Bazley's bounds for Hooke's atom

Two electrons in ℝ³ have H = ½(p₁² + p₂² + r₁² + r₂²) + V in oscillator units, with V = 3/r at distance r. In atomic units that is ω = 1/9. E is the lowest level with relative angular momentum 1 (a triplet) and an unexcited centre of mass.

Bounds are rounded outwards (lower ones down, upper ones up). Gaps and other percentages come from the printed numbers.

Write the state as f(r) times the free r exp(−r²/4). On f, H = 4 + K + V, and means ⟨…⟩ have the weight r⁴ exp(−r²/2). Here Krᵏ = k rᵏ − k(k + 3) rᵏ⁻², so Kr² = −10 + 2r² and Kr⁴ = −28r² + 4r⁴. ⟨Krᵏ⟩ = 0 and ⟨r⟩ = μ = (8/3)√(2/π) ≈ 2.127692 give ⟨r⁻¹⟩ = (1/4)μ, ⟨r²⟩ = 5, ⟨r³⟩ = 6μ, ⟨r⁴⟩ = 35, ⟨r⁵⟩ = 48μ, ⟨r⁶⟩ = 315, ⟨r⁷⟩ = 480μ, ⟨r⁸⟩ = 3465 and ⟨r⁹⟩ = 5760μ.

K has eigenfunctions f₀ = 1, f₁ = 1 − (1/5)r² and f₂ = 1 − (2/5)r² + (1/35)r⁴, at 0, 2 and 4, and ⟨f₁²⟩ = ⟨1 − (2/5)r² + (1/25)r⁴⟩ = 1 − 2 + 7/5 = 2/5 and ⟨f₂²⟩ = ⟨1 − (4/5)r² + (38/175)r⁴ − (4/175)r⁶ + (1/1225)r⁸⟩ = 1 − 4 + 38/5 − 36/5 + 99/35 = 8/35. If P projects on the first n, Schwarz's inequality gives Bazley's V ≥ P(PV⁻¹P)⁻¹P. K plus this smaller operator is an n × n matrix with all other levels untouched, so its levels are lower bounds. V⁻¹ = r/3 needs
⟨f₀|r|f₀⟩ = ⟨r⟩ = μ
⟨f₀|r|f₁⟩ = ⟨r − (1/5)r³⟩ = μ − (6/5)μ = −(1/5)μ
⟨f₁|r|f₁⟩ = ⟨r − (2/5)r³ + (1/25)r⁵⟩ = μ − (12/5)μ + (48/25)μ = (13/25)μ
⟨f₀|r|f₂⟩ = ⟨r − (2/5)r³ + (1/35)r⁵⟩ = μ − (12/5)μ + (48/35)μ = −(1/35)μ
⟨f₁|r|f₂⟩ = ⟨r − (3/5)r³ + (19/175)r⁵ − (1/175)r⁷⟩ = μ − (18/5)μ + (912/175)μ − (96/35)μ = −(23/175)μ
⟨f₂|r|f₂⟩ = ⟨r − (4/5)r³ + (38/175)r⁵ − (4/175)r⁷ + (1/1225)r⁹⟩ = μ − (24/5)μ + (1824/175)μ − (384/35)μ + (1152/245)μ = (433/1225)μ.
Normalized, V⁻¹ ≈ [[0.7092, −0.2243, −0.04238], [−0.2243, 0.9220, −0.3083], [−0.04238, −0.3083, 1.097]], which is inverted before rounding.
n = 1 gives the level 3/(μ) ≈ 1.410 < 2, so E − 4 ≥ 1.409.
For n = 2, inverting and adding K gives [[1.5275, 0.3716], [0.3716, 3.1750]], with lowest eigenvalue 2.35125 − √(0.82375² + 0.3716²) ≈ 1.448 < 4, so E − 4 ≥ 1.447.
For n = 3, inverting and adding K gives [[1.5605, 0.4412, 0.1843], [0.4412, 3.3219, 0.3886], [0.1843, 0.3886, 5.0281]], with lowest eigenvalue 1.454 < 6, so E − 4 ≥ 1.453.

From above, ⟨1/r − (1/5)r⟩ = (1/4)μ − (1/5)μ = (1/20)μ and ⟨1/r − (2/5)r + (1/25)r³⟩ = (1/4)μ − (2/5)μ + (6/25)μ = (9/100)μ give the Ritz matrix [[1.59577, 0.50463], [0.50463, 3.43619]], with lowest eigenvalue 2.51598 − √(0.92021² + 0.50463²) ≈ 1.466. Here are the bounds on E − 4, with gaps relative to V's shift of this level, about 1.46.
n | lower | upper | gap
1 | 1.409 | 1.596 | 13%
2 | 1.447 | 1.467 | 1.4%
4 | 1.4561 | 1.4604 | 0.29%
8 | 1.45851 | 1.45950 | 0.068%
16 | 1.45912 | 1.45937 | 0.017%
32 | 1.459285 | 1.459343 | 0.0040%
The last step divides the gap by 0.017/0.0040 ≈ 4.3 ≈ 2^2.1, and 91% of the rest is the lower bound's, measured from the middle of the final enclosure. Even functions miss the cusp f′(0)/f(0) = 3/4. Inner projections and Rayleigh–Ritz on 6 powers of r, odd ones included (20 ms), give 1.45933765563 ≤ E − 4 ≤ 1.45933765594. Altogether 5.45933765563 ≤ E ≤ 5.45933765594.